A waveguide of width 2 with three bulges

x | 0 | 2 | 4 | 7 | 10 | 12 | 18 | 21 | 24 | 30
ceiling | 2 | 2 | −1 | 1 | −2 | −1 | 2 | 3 | 3 | 0
floor | 0 | −1 | −2 | −3 | −4 | −3 | −2 | −1 | −1 | −2

Two hard walls run straight between these heights, and level beyond them. Bound the eigenvalues λₙ of −∇² below the continuum.

Bounds are rounded outwards (lower ones down, upper ones up), and all levels with the potential V are rounded down. Gaps and percentages come from the printed numbers, and those over 300% keep two significant digits.

The continuum's edge is π²/4 = 2.467401. A cross-section of width w costs at least V = π²/w², so the lowest level of −f″ + Vf is a lower bound. Trial states f(x) times the local transverse ground state instead see W = V + (π²(a² + ab + b²)/3 + (a − b)²/4)/w², where a and b are the floor's and ceiling's slopes. So every level of −f″ + Wf is an upper bound (Born–Huang).

x | w | a, b | Ww²
0 to 2 | 2 to 3 | −1/2, 0 | 13π²/12 + 1/16 = 10.75
2 to 4 | 3 to 1 | −1/2, −3/2 | 25π²/12 + 1/4 = 20.81
4 to 7 | 1 to 4 | −1/3, 2/3 | 10π²/9 + 1/4 = 11.22
7 to 10 | 4 to 2 | −1/3, −1 | 40π²/27 + 1/9 = 14.73
10 to 12 | 2 | 1/2, 1/2 | 5π²/4 = 12.34
12 to 18 | 2 to 4 | 1/6, 1/2 | 121π²/108 + 1/36 = 11.09
18 to 21 | 4 | 1/3, 1/3 | 10π²/9 = 10.97
21 to 24 | 4 | 0, 0 | π² = 9.870
24 to 30 | 4 to 2 | −1/6, −1/2 | 121π²/108 + 1/36 = 11.09

At the energy edge − κ², the solution that decays on the left starts with f′/f = κ. By Sturm, a level lies lower exactly if f has a node or ends with f′/f < −κ. In unit steps, integrate with each step's least V at κ = 1.4, and with its largest W at κ = 1.3. The integration carries unrounded values.

to x | w there | least V | f′/f | largest W | f′/f
1 | 5/2 | 1.579 | 1.075 | 2.689 | 1.377
2 | 3 | 1.097 | 0.825 | 1.721 | 1.021
3 | 2 | 1.097 | 0.780 | 5.203 | 2.082
4 | 1 | 2.467 | 1.352 | 20.812 | 4.5
5 | 2 | 2.467 | 1.397 | 11.216 | 3.233
6 | 3 | 1.097 | 0.870 | 2.804 | 1.489
7 | 4 | 0.617 | 0.530 | 1.246 | 0.827
8 | 10/3 | 0.617 | 0.421 | 1.326 | 0.759
9 | 8/3 | 0.888 | 0.553 | 2.072 | 1.092
10 | 2 | 1.388 | 0.867 | 3.683 | 1.680
11 | 2 | 2.467 | 1.361 | 3.084 | 1.526
12 | 2 | 2.467 | 1.398 | 3.084 | 1.519
13 | 7/3 | 1.813 | 1.166 | 2.771 | 1.418
14 | 8/3 | 1.388 | 0.970 | 2.036 | 1.150
15 | 3 | 1.097 | 0.807 | 1.559 | 0.924
16 | 10/3 | 0.888 | 0.667 | 1.232 | 0.731
17 | 11/3 | 0.734 | 0.542 | 0.998 | 0.557
18 | 4 | 0.617 | 0.425 | 0.825 | 0.390
19 | 4 | 0.617 | 0.376 | 0.685 | 0.210
20 | 4 | 0.617 | 0.354 | 0.685 | 0.095
21 | 4 | 0.617 | 0.342 | 0.685 | −0.0002
22 | 4 | 0.617 | 0.337 | 0.617 | −0.170
23 | 4 | 0.617 | 0.334 | 0.617 | −0.414
24 | 4 | 0.617 | 0.332 | 0.617 | −1.039
25 | 11/3 | 0.617 | 0.332 | 0.825 | node
26 | 10/3 | 0.734 | 0.415 | 0.998 | –
27 | 3 | 0.888 | 0.550 | 1.232 | –
28 | 8/3 | 1.097 | 0.715 | 1.559 | –
29 | 7/3 | 1.388 | 0.900 | 2.036 | –
30 | 2 | 1.813 | 1.115 | 2.771 | –

The first ends above −1.4 with no node, so no level is below 0.5074. The second has a node, so λ₁ ≤ 0.7775. These and finer steps give these levels, where with V only the first is a bound:

step | levels with V | with W
1 | 0.6793, 0.8532, 1.011, 1.098, 1.364, 1.619, 1.637, 1.861, 1.940, 2.242 | 0.7457, 1.005, 1.323, 1.636, 1.937, 1.966, 2.320
1/4 | 0.6876, 0.8808, 1.142, 1.144, 1.419, 1.706, 1.859, 2.011, 2.112, 2.332 | 0.7356, 0.9695, 1.264, 1.562, 1.588, 1.875, 2.210, 2.3977
1/32 | 0.6903, 0.8895, 1.156, 1.191, 1.436, 1.728, 1.941, 2.038, 2.188, 2.361 | 0.7329, 0.9603, 1.249, 1.514, 1.543, 1.850, 2.181, 2.327

Cutting off a lead 1.5 widths down with a Robin wall of coefficient κ leaves a tail that costs at least its threshold minus κ². So λₙ is at least the smaller of that and the cut region's n-th level, which finite elements bound by Lehmann–Goerisch. The same functions, with tails that decay at the rate κ, give upper bounds. Binding is the edge minus the upper bound.

n | κ | lower | upper | binding/edge | gap/binding
1 | 1.319 | 0.726317 | 0.726318 | 70.6% | 5.7×10⁻⁵%
2 | 1.232 | 0.948366 | 0.948367 | 61.6% | 6.6×10⁻⁵%
3 | 1.117 | 1.21893 | 1.21894 | 50.6% | 0.00080%
4 | 1.023 | 1.41931 | 1.41932 | 42.5% | 0.00095%
5 | 0.9844 | 1.49808 | 1.49809 | 39.3% | 0.0010%
6 | 0.8249 | 1.78675 | 1.78676 | 27.6% | 0.0015%
7 | 0.6065 | 2.09937 | 2.09938 | 14.9% | 0.0027%
8 | 0.4256 | 2.28617 | 2.28618 | 7.34% | 0.0055%
9 | 0.2695 | 2.39474 | 2.39475 | 2.94% | 0.014%
10 | 0.09165 | 2.458980 | 2.458990 | 0.34% | 0.12%

Neumann cuts at x = 0 and 30 leave level 11 at or above 2.686, so exactly ten levels lie below the edge. Of the binding energies of the first ten, in steps of 1/32, V gives 102%, 104%, 105%, 122%, 106%, 109%, 143%, 237%, 380% and 1300%, and W gives 100%, 99%, 98%, 91%, 95%, 91%, 78%, 77%, nothing and nothing.